Lower bounds from smaller clusters, for charges (−1, −1, −1, −1, +4) of masses (10, 5, 3, 2, 1) in a plane

Five point charges move in a continuous plane, with H = Σ pᵢ²/2mᵢ + Σᵢ<ⱼ qᵢqⱼ/rᵢⱼ and ħ = 1. Particles 1 to 5 have charges −1, −1, −1, −1, +4 and masses 10, 5, 3, 2, 1. E is the bottom of the spectrum, at zero total momentum. Labels such as 15 name groups of particles. Bound E by splitting H.

Bounds are rounded outwards (lower ones down, upper ones up). Gaps, and percentages of them, come from the printed numbers.

If H is split into pieces, E is at least the sum of their ground energies. An attraction −g/r with kinetic energy νk²/2, where the momentum k is conjugate to the separation, has the ground energy −2g²/ν. An isolated pair has ν = 1/mᵢ + 1/mⱼ:
attracting pairs | g | ν | energy alone
15 | 4 | 1.1 | −29.09
25 | 4 | 1.2 | −80/3
35 | 4 | 4/3 | −24
45 | 4 | 1.5 | −64/3

Drop the repulsions (12, 13, 14, 23, 24, 34) and divide each particle's kinetic energy equally among its attractions. Rounded down, the pairs get ν₁₅ = 0.35; ν₂₅ = 0.45; ν₃₅ = 7/12; ν₄₅ = 0.75, so E ≥ −2[16/0.35 + 16/0.45 + 16/(7/12) + 16/0.75] ≥ −260.07. Better, particle 5 gives 0.43 to 15, 0.33 to 25, 0.2 to 35 and 0.04 to 45. Then ν₁₅ = ν₂₅ = 0.53; ν₃₅ = 8/15; ν₄₅ = 0.54, and E ≥ −2[2 × 16/0.53 + 16/(8/15) + 16/0.54] ≥ −240.02.

At zero total momentum p₁ can be eliminated, and any combination Σcₙpₙ with cⱼ − cᵢ = 1 (and c₁ = 0) is conjugate to the separation of i and j. A semidefinite program picks
k₁₅ = 0.405p₂ + 0.415p₃ + 0.415p₄ + p₅, ν₁₅ = 0.691
k₂₅ = −0.497p₂ + 0.026p₃ + 0.025p₄ + 0.503p₅, ν₂₅ = 0.751
k₃₅ = 0.014p₂ − 0.608p₃ + 0.019p₄ + 0.392p₅, ν₃₅ = 0.844
k₄₅ = 0.01p₂ + 0.015p₃ − 0.703p₄ + 0.297p₅, ν₄₅ = 0.97
To three decimals, Σνk² is 0.299p₂² + 0.432p₃² + 0.599p₄² + 1.096p₅² + 0.199p₂·p₃ + 0.2p₂·p₄ + 0.199p₂·p₅ + 0.199p₃·p₄ + 0.2p₃·p₅ + 0.2p₄·p₅, and twice the kinetic energy is 0.3p₂² + 0.433p₃² + 0.6p₄² + 1.1p₅² + 0.2p₂·p₃ + 0.2p₂·p₄ + 0.2p₂·p₅ + 0.2p₃·p₄ + 0.2p₃·p₅ + 0.2p₄·p₅. Unrounded, the latter minus the former is positive semidefinite. So E ≥ −2[16/0.691 + 16/0.751 + 16/0.844 + 16/0.97] ≥ −159.83.

A triple can also keep part of a repulsion. Each takes a positive part of the kinetic form, which fixes its three ν (rounded here, with their shares of the isolated values; the rest of each is spent in triples that lack that pair). Its energy is at least inf (hφ)/φ for its Hamiltonian h and any φ > 0 (Barta). Here log φ is a polynomial of 255 terms in compactified distances, and Bernstein expansions verify the infimum. With optimized shares:
125: potential −1.84/r₁₅ − 1.92/r₂₅ + 1/r₁₂, with ν₁₅ = 0.4473 (41%), ν₂₅ = 0.5126 (43%), ν₁₂ = 0.0867 (29%). Its pair 15 alone would have −15.14, and the triple is above −24.690.
135: potential −1.28/r₁₅ − 1.68/r₃₅ + 1/r₁₃, with ν₁₅ = 0.2930 (27%), ν₃₅ = 0.4733 (35%), ν₁₃ = 0.0948 (22%). Its pair 35 alone would have −11.93, and the triple is above −17.373.
145: potential −0.88/r₁₅ − 1.56/r₄₅ + 1/r₁₄, with ν₁₅ = 0.1933 (18%), ν₄₅ = 0.4742 (32%), ν₁₄ = 0.1311 (22%). Its pair 45 alone would have −10.26, and the triple is above −12.199.
235: potential −1.24/r₂₅ − 1.4/r₃₅ + 1/r₂₃, with ν₂₅ = 0.2956 (25%), ν₃₅ = 0.3756 (28%), ν₂₃ = 0.1012 (19%). Its pair 35 alone would have −10.44, and the triple is above −14.472.
245: potential −0.84/r₂₅ − 1.36/r₄₅ + 1/r₂₄, with ν₂₅ = 0.1907 (16%), ν₄₅ = 0.4016 (27%), ν₂₄ = 0.1253 (18%). Its pair 45 alone would have −9.211, and the triple is above −10.347.
345: potential −0.92/r₃₅ − 1.08/r₄₅ + 1/r₃₄, with ν₃₅ = 0.2290 (17%), ν₄₅ = 0.3057 (20%), ν₃₄ = 0.1078 (13%). Its pair 45 alone would have −7.631, and the triple is above −8.860.
So E ≥ −24.690 − 17.373 − 12.199 − 14.472 − 10.347 − 8.860 ≥ −87.95.

From above, 300 correlated Gaussians give E ≤ −77.81, in ball arithmetic. Relative to that energy:
pieces | E ≥ | gap | seconds
pairs, equal shares | −260.07 | 234% | –
pairs, tuned shares | −240.02 | 208% | –
pairs, mixed momenta | −159.83 | 105% | 0.04
triples | −87.95 | 13% | 420
Thus −87.95 ≤ E ≤ −77.81, from the row for triples. Triples close 88% of the gap that pairs leave.

The rest is uncertified. The triples' own trial energies add up to −86.71, so up to about 12% of their gap comes from bounding them, and the rest from the splitting. With the repulsions dropped, the best triples would give about −153. In the Gaussian state the repulsion is 11.0 (12), 9.26 (13), 7.39 (14), 8.42 (23), 6.84 (24) and 6.10 (34), or 60% of the pairs' gap of 82.02. Each triple's mean in that state exceeds its bound. The last column is the loss, relative to |E|, of the best splitting without that triple and its copies.
triple | mean | excess, over all copies | loss without it
125 | −22.836 | 1.854 | 16%
135 | −15.495 | 1.878 | 13%
145 | −10.593 | 1.606 | 10%
235 | −12.730 | 1.742 | 11%
245 | −8.796 | 1.551 | 8.8%
345 | −7.368 | 1.492 | 7.5%

The relaxations' optimal ⟨1/r⟩, beside the Gaussian state's:
pairs | coupling | pairs' optimum | triples' optimum | Gaussians
12 | +1 | dropped | 9.6 | 11.0
13 | +1 | dropped | 8.0 | 9.26
14 | +1 | dropped | 6.5 | 7.39
15 | −4 | 23.2 | 17 | 16.2
23 | +1 | dropped | 6.9 | 8.42
24 | +1 | dropped | 5.7 | 6.84
25 | −4 | 21.3 | 15 | 14.2
34 | +1 | dropped | 5.0 | 6.10
35 | −4 | 19.0 | 12 | 11.7
45 | −4 | 16.5 | 10 | 9.03